Anticommuting sets for a compass model on an infinite decorated chain of three sites per cell

Each site has a spin ½ with Pauli matrices X, Y, Z, and a string is a product of these. H is the sum of h over all shifts of the site numbers by multiples of 3. Enclose the ground-state energy per cell, e₀, for
  (a) h = 3Y₁Y₂ + 3Z₁Z₃ + 2X₁X₄ + 3X₂X₄
  (b) h = −Y₁Y₂ − 2X₁X₃ − Z₁Z₄ − X₂X₄

Bounds are rounded outwards (lower ones down, upper ones up). Percentages come from the rounded numbers as printed.

(a) Giving each term its own lowest eigenvalue, e₀ ≥ −11. After averaging the state over shifts, a string and its shifts have the same mean. These terms anticommute:
  Y₁Y₂ with Z₁Z₃, X₁X₄, X₂X₄
  Z₁Z₃ with X₁X₄
  X₁X₄ with Y₄Y₅, Z₄Z₆
  X₂X₄ with Y₄Y₅, Z₄Z₆
A sum Σ aP of mutually anticommuting strings squares to Σ a², so it is at least −√(Σ a²). Splitting the terms into such groups,
  3X₂X₄ + 3Y₄Y₅ + 3Z₄Z₆ ≥ −√(9 + 9 + 9) = −3√3
  2X₁X₄ ≥ −2
and e₀ ≥ −2 − 3√3 ≥ −7.1962.

Putting a = ⟨P⟩ gives Σ⟨P⟩² ≤ 1 on any such set. These inequalities can be added with weights, even where the sets overlap. The weighted sets
  2 × {Y₁Y₂, Z₁Z₃, X₁X₄}
  3 × {X₂X₄, Y₄Y₅, Z₄Z₆}
add up to 5⟨Y₁Y₂⟩² + 5⟨Z₁Z₃⟩² + 2⟨X₁X₄⟩² + 3⟨X₂X₄⟩² ≤ 5. By Cauchy–Schwarz, with each squared coupling divided by its coefficient in that sum,
  ⟨h⟩² ≤ 5·(9/5 + 9/5 + 4/2 + 9/3) = 43,
so e₀ ≥ −√43 ≥ −6.5575.

For an upper bound, take these blocks side by side (unnormalized, with Z = 1 on ↑), repeated every six sites:
  5|↑↑↑⟩ − 3|↑↑↓⟩ + 3|↑↓↑⟩ − 2|↑↓↓⟩ + 6|↓↑↑⟩ − |↓↑↓⟩ + 7|↓↓↑⟩ − 2|↓↓↓⟩ on sites 1, 2 and 3, with ⟨X₁⟩ = 116/137, ⟨X₂⟩ = 130/137, ⟨Y₁Y₂⟩ = −42/137, ⟨Z₁Z₃⟩ = −59/137
  5|↑↑↑⟩ + 4|↑↑↓⟩ − 3|↑↓↑⟩ − 3|↑↓↓⟩ − 6|↓↑↑⟩ − 2|↓↑↓⟩ + 7|↓↓↑⟩ + 3|↓↓↓⟩ on sites 4, 5 and 6, with ⟨X₄⟩ = −136/157, ⟨X₅⟩ = −150/157, ⟨Y₄Y₅⟩ = −46/157, ⟨Z₄Z₆⟩ = −63/157
A term's mean is the product of its parts' means in the blocks. The terms of h and of its shift by 3 give e₀ ≤ [3·(−42/137) + 3·(−59/137) + 2·(116/137)·(−136/157) + 3·(130/137)·(−136/157) + 3·(−46/157) + 3·(−63/157) + 2·(−136/157)·(116/137) + 3·(−150/157)·(116/137)]/2 ≤ −6.0605.

Hence −6.5575 ≤ e₀ ≤ −6.0605, a gap of 8.2% of the trial energy's depth below the spectrum's mean (at 0). A ring of 12 sites gives −6.145 (uncertified).

(b) Term by term, e₀ ≥ −5. These terms anticommute:
  Y₁Y₂ with X₁X₃, Z₁Z₄, X₂X₄
  X₁X₃ with Z₁Z₄
  Z₁Z₄ with X₂X₄, Y₄Y₅, X₄X₆
  X₂X₄ with Y₄Y₅, Z₄Z₇
Grouping the terms,
  −Y₁Y₂ − 2X₁X₃ − Z₁Z₄ ≥ −√(1 + 4 + 1) = −√6
  −X₂X₄ ≥ −1
and e₀ ≥ −1 − √6 ≥ −3.4495.

The weighted sets
  2 × {Y₁Y₂, X₁X₃, Z₁Z₄}
  1 × {Y₁Y₂, Z₁Z₄, X₂X₄}
add up to 3⟨Y₁Y₂⟩² + 2⟨X₁X₃⟩² + 3⟨Z₁Z₄⟩² + ⟨X₂X₄⟩² ≤ 3. By Cauchy–Schwarz,
  ⟨h⟩² ≤ 3·(1/3 + 4/2 + 1/3 + 1) = 11,
so e₀ ≥ −√11 ≥ −3.3167.

For an upper bound, start from the uniform mixture with X₁X₃ = X₂X₄ = X₄X₆ = X₅X₇ = 1, repeated every six sites. With c = cos θ and s = sin θ, U = exp(iθG/2) has U†PU = cP + i·sPG if P anticommutes with G. Apply U, with all its repeats, in turn for
  G = Y₄Z₅X₇, c₁ = 24/25, s₁ = −7/25
  G = Z₁Y₂X₃, c₂ = 24/25, s₂ = −7/25
  G = Z₄Y₇X₉, c₃ = 40/41, s₃ = 9/41
Only products of the fixed strings have nonzero means in the starting state, so ⟨Y₁Y₂⟩ = −s₂ = 7/25, ⟨X₁X₃⟩ = c₂c₃ = 192/205, ⟨Z₁Z₄⟩ = 0, ⟨X₂X₄⟩ = ⟨X₅X₇⟩ = c₁c₂c₃ = 4608/5125, ⟨Y₄Y₅⟩ = −s₁c₃ = 56/205, ⟨X₄X₆⟩ = c₁c₃ = 192/205, ⟨Z₄Z₇⟩ = c₂s₃ = 216/1025. The terms of h and of its shift by 3 give e₀ ≤ [−7/25 − 2·(192/205) − 4608/5125 − 56/205 − 2·(192/205) − 216/1025 − 4608/5125]/2 ≤ −3.1542.

Hence −3.3167 ≤ e₀ ≤ −3.1542, a gap of 5.2% of the trial energy's depth below the spectrum's mean (at 0). A ring of 12 sites gives −3.208.